Barta's bound for the XY model on a triangulated polyhedron with 18 vertices

For 18 spins 1/2, H = Σ (−SᵢˣSⱼˣ − SᵢʸSⱼʸ) over 48 bonds: the path 1–2–…–18, 1–3, 1–6, 1–13, 1–14, 2–4, 2–5, 2–6, 3–12, 3–13, 4–11, 4–12, 5–8, 5–11, 6–8, 6–14, 7–9, 7–14, 7–15, 8–10, 8–11, 9–15, 9–18, 10–17, 10–18, 11–17, 12–17, 13–16, 13–17, 14–16, 15–18, 16–18. Bound the lowest energy E with total Sᶻ = 0, and the step from E to the lowest energy with Sᶻ = 1.

Bounds are rounded outwards (lower ones down, upper ones up) unless marked “about”, and the stars' minima are rounded down. Errors and the step's range come from the printed bounds.

Every exchange element is −1/2, though the graph has odd loops, so E ≥ min Hψ/ψ for any ψ > 0 on the 48,620 configurations with 9 spins down. If a counts antiparallel bonds, ψ = 1 has Hψ/ψ = −0.5a. As a is at most 32 and averages 48×2×9×9/(18×17) = 432/17, −16 ≤ E ≤ −12.705.

Take ψ = tᵃ with t = 1.08. Exchanging an antiparallel bond's spins adds −½t^(the change in a) to the diagonal energy. The worst configuration at each a:
a | configurations | down spins of the worst | Hψ/ψ
32 | 216 | {1,2,4,7,8,10,13,15,17} | −½(2 + 12t⁻¹ + 12t⁻² + 4t⁻³ + 2t⁻⁴) ≥ −14.023
31 | 948 | {1,2,4,7,9,10,11,13,16} | −½(2t + 6 + 8t⁻¹ + 10t⁻² + 5t⁻³) ≥ −14.055
30 | 2228 | {2,3,4,7,8,10,14,16,17} | −½(12 + 12t⁻¹ + 6t⁻²) ≥ −14.128
29 | 3876 | {1,4,5,9,10,12,13,14,15} | −½(2t² + 6t + 7 + 7t⁻¹ + 5t⁻² + 2t⁻³) ≥ −14.085
28 | 5700 | {1,4,5,9,10,11,13,14,15} | −½(2t² + 6t + 14 + 6t⁻¹) ≥ −14.185
27 | 6376 | {1,5,8,9,11…15} | −½(6t² + 7t + 8 + 4t⁻¹ + 2t⁻²) ≥ −13.989
26 | 6228 | {1,3,4,8,9,10,11,14,15} | −½(t⁵ + t⁴ + 4t² + 7t + 10 + t⁻¹ + t⁻² + t⁻³) ≥ −13.817
25 | 5856 | {1,3,4,8,9,10,11,13,14} | −½(t⁴ + 3t³ + 7t² + 5t + 5 + 3t⁻¹ + t⁻²) ≥ −13.670
24 | 5072 | {3,4,7,8,9,10,12,13,14} | −½(2t⁴ + 4t³ + 8t² + 4t + 2 + 4t⁻¹) ≥ −13.558
23 | 3924 | {1,3,7…11,13,14} | −½(t⁵ + 3t⁴ + 3t³ + 6t² + 6t + 3 + t⁻¹) ≥ −13.368
22 | 2952 | {1,5,6,8,10,11,13,14,16} | −½(2t⁵ + 2t⁴ + 8t³ + 6t² + 2 + 2t⁻¹) ≥ −13.294
21 | 2068 | {1,5,6,8,10,11,13,14,17} | −½(3t⁵ + 4t⁴ + 6t³ + 2t² + 6t) ≥ −13.111
20 | 1356 | {1,2,3,6…10,13} | −½(t⁶ + 6t⁴ + 6t³ + 4t² + 2t + t⁻²) ≥ −12.496
19 | 744 | {1,3,6…10,13,14} | −½(t⁶ + 3t⁵ + 5t⁴ + 6t³ + 3t² + 1) ≥ −12.428
18 | 468 | {1,2,3,6…10,14} | −½(t⁶ + 4t⁵ + 4t⁴ + 2t³ + 5t² + 2t) ≥ −11.709
17 | 336 | {1,2,3,5…10} | −½(2t⁶ + 2t⁵ + 5t⁴ + 4t³ + 2t² + t + 1) ≥ −11.184
16 | 144 | {1,2,4,5,6,8,9,10,11} | −½(2t⁶ + 4t⁵ + 4t⁴ + 2t³ + 2t² + 2) ≥ −10.673
15 | 72 | {1…9} | −½(t⁶ + 4t⁵ + 5t⁴ + 3t³ + 2t²) ≥ −10.190
14 | 48 | {2,4…11} | −½(2t⁶ + 4t⁵ + 8t⁴) ≥ −9.968
12 | 8 | {1…6,8,11,12} | −½(2t⁶ + 6t⁵ + 4t³) ≥ −8.515
So E ≥ −14.185. Raising t worsens the row a = 28, and lowering it a = 30. Numerically, those values of a hold 18% and 11% of the true state's weight.

For comparison, a star of d bonds with Sᶻ = m has its lowest level at −Δ/4 − ½√((d+1)²/4 + (Δ² − 1)m²) if |m| ≤ (d − 1)/2, where Δ = 0 is the zz coupling. Its polarized states, at Δd/4, lie higher. H is half the sum of the stars of 5 and 6 bonds around every site, with the minima −6/4 and −½√(3.5² − 1×0.5²), so E ≥ ½(−12×1.5 − 6×1.733) = −14.199.

The eigenvector certifies −13.26511 ≤ E ≤ −13.26510. Barta's and Rayleigh's bounds, each optimized, with parameters counted after symmetry and errors relative to that upper end:
  tᵃ (1 parameter, 0.1 s): −14.173 (6.8%) and −13.215 (0.38%)
  a factor per bond (6 parameters, 0.2 s): −14.115 (6.4%) and −13.220 (0.34%)
  + pairs at distance 2 (14 parameters, 0.3 s): −13.553 (2.2%) and −13.2621 (0.023%)
  + all pairs (18 parameters, 0.4 s): −13.396 (0.99%) and −13.26454 (0.0042%)
Rayleigh's best t is about 1.126, and at its unrounded value Barta's bound is about −14.9.

With 8 spins down, such functions give [−13.239, −13.09596]. So by them alone the step lies between −13.239 + 13.26454 = 0.02554 and −13.09596 + 13.396 = 0.30004. That sector's eigenvector certifies [−13.09651, −13.09650], and the two eigenvectors narrow the difference to [0.16859, 0.16861].